The best order of 8 unequal ions on a ring

8 classical particles move on a circle of radius 1: 3 of kind A (charge q = 2), 3 of kind B (charge q = 4), 1 of kind C (charge q = 6) and 1 of kind D (charge q = 9). A pair at chord distance r adds qq′/r. Find the order in the ground state, and enclose its energy E₀.

Bounds, including the cost of other orders, are rounded outwards (lower ones down, upper ones up), and the closest rival's energy down and its slack up. Percentages come from the printed bounds.

Clusters first. Each pair is best off diametrically opposite, which gives AA 3 × 2, AB 9 × 4, AC 3 × 6, AD 3 × 9, BB 3 × 8, BC 3 × 12, BD 3 × 18, CD 1 × 27. So E₀ ≥ 228. The sum of a triple's three such pair energies has the minimum (certified as below) AAA 6.928 (×1), AAB 11.437 (×9), AAC 15.816 (×3), AAD 22.265 (×3), ABB 18.276 (×9), ABC 24.912 (×9), ABD 34.671 (×9), ACD 46.755 (×3), BBB 27.713 (×1), BBC 36.823 (×3), BBD 50.162 (×3), BCD 65.133 (×3). Each pair lies in 6 triples, and dividing the total by 6 gives E₀ ≥ 258.19. The 70 clusters of 4, divided by 15, give 282.17. The 56 clusters of 5, divided by 20, give 302.43.

In a fixed cyclic order a pair's angle θ stays between 0 and 2π, and with r = 2 sin(θ/2) its energy has a second derivative of at least (1/8)qq′. Under shifts δ with Σqδ = 0, the pairs' Taylor terms ½ × (1/8)qq′(δ − δ′)² add up to (33/16)Σqδ², as Σq = 33. So trial angles with net torques G (per radian) bound their whole order by E ≥ E_trial − Σ (4/33)G²/q. Take ABACBBAD at 0, 37.7, 74.7, 118.1, 171.4, 217.6, 255.5, 307.8 degrees. For each later particle, a row gives the distance, the pair energy and the torque on that particle, each calculated from the angles.
A₁ | 0.646, 12.3803869, 18.1317 | 1.213, 3.2966181, 2.1598 | 1.715, 6.9961346, 2.0977 | 1.994, 4.0112912, 0.1508 | 1.893, 4.2254298, −0.7192 | 1.581, 2.5294377, −0.9792 | 0.88, 20.4573737, −20.8793
B₂ | 0.635, 12.6061812, 18.838 | 1.291, 18.5914588, 11 | 1.839, 8.7005815, 1.86 | 2, 8.000003, 0.0035 | 1.892, 4.2279483, −0.7238 | 1.413, 25.4780876, −12.7613
A₃ | 0.739, 16.2273228, 20.3887 | 1.494, 5.3531871, 2.3806 | 1.896, 4.2192028, 0.7079 | 2, 2.0000487, −0.007 | 1.789, 10.0609848, −2.5136
C₄ | 0.897, 26.7535137, 26.6546 | 1.526, 15.7226015, 6.6551 | 1.863, 6.4399018, 1.2554 | 1.993, 27.097022, −1.1496
B₅ | 0.785, 20.3906275, 23.9026 | 1.34, 5.9721203, 3.3105 | 1.857, 19.3864025, 3.877
B₆ | 0.649, 12.317436, 17.937 | 1.417, 25.4115314, 12.6615
A₇ | 0.881, 20.4210049, 20.7963
particle | G | slack
A₁ | 0.0377 | 8.6×10⁻⁵
B₂ | −0.0847 | 0.00022
A₃ | 0.0412 | 0.00010
C₄ | 0.0709 | 0.00010
B₅ | −0.0441 | 5.9×10⁻⁵
B₆ | −0.0486 | 7.2×10⁻⁵
A₇ | −0.0034 | 7.0×10⁻⁷
D₈ | 0.031 | 1.3×10⁻⁵
The rows' pair energies sum to 53.896672 + 77.6042604 + 37.8607462 + 76.013039 + 45.7491503 + 37.7289674 + 20.4210049. The minimum for ABACBBAD is therefore in [349.27318, 349.27385].

trial for ABACBBAD | lower | upper | gap/E₀
equal spacing | 311 | 354 | 12%
equilibrium rounded to 5° | 341.1 | 349.9 | 2.5%
equilibrium rounded to 1° | 348.94 | 349.30 | 0.10%
equilibrium rounded to 0.1° | 349.27318 | 349.27385 | 0.00019%
Measured from the final upper bound, the cluster bounds leave 35%, 26%, 19% and 13%.

The closest rival, ABBACBAD, taken at 0, 37.8, 83.4, 120.4, 163.7, 217.1, 255.3, 307.7, has the torques −0.024, −0.024, 0.015, −0.081, 0.158, −0.073, −0.093, 0.122, so it can't go below its energy less its slack, 349.2910 − 0.0019 = 349.2891. Certifying all 70 orders (up to rotation and reflection) at their equilibria, in interval arithmetic, took 0.2 s. The table has the lowest 14 and the highest two.
rank | order | spacings, each to the nearest degree | E, at least
1 | ABACBBAD | 38, 37, 43, 53, 46, 38, 52, 52 | 349.27377
2 | ABBACBAD | 38, 46, 37, 43, 53, 38, 52, 52 | 349.2908
3 | ABBBACAD | 38, 46, 46, 37, 43, 45, 53, 52 | 349.2909
4 | AACBBBAD | 30, 43, 53, 46, 46, 38, 52, 52 | 349.3398
5 | ABABCBAD | 38, 36, 37, 53, 54, 38, 52, 52 | 349.430
6 | ABBABCAD | 38, 45, 36, 37, 53, 45, 53, 52 | 349.444
7 | ABABBCAD | 37, 36, 36, 46, 53, 45, 53, 52 | 349.462
8 | ABBACABD | 38, 46, 37, 43, 44, 38, 63, 52 | 349.463
9 | AABCBBAD | 29, 37, 53, 53, 46, 38, 52, 51 | 349.470
10 | ABACABBD | 38, 37, 43, 43, 37, 46, 63, 52 | 349.485
11 | AABBCBAD | 29, 36, 46, 53, 54, 38, 52, 51 | 349.506
12 | AABBBCAD | 29, 36, 45, 46, 54, 45, 53, 51 | 349.516
13 | AACABBBD | 30, 43, 43, 37, 46, 47, 63, 52 | 349.557
14 | ABACBABD | 38, 37, 43, 53, 37, 37, 63, 52 | 349.558
69 | AAABBCDB | 27, 27, 35, 46, 54, 72, 62, 36 | 351.00
70 | AAABBDCB | 27, 27, 35, 46, 63, 72, 53, 36 | 351.05
The first equilibrium's energy is at most 349.27378. So 349.27377 ≤ E₀ ≤ 349.27378, and the ground state is ABACBBAD. Any inequivalent order costs at least 0.017 more, about 0.0049% of E₀.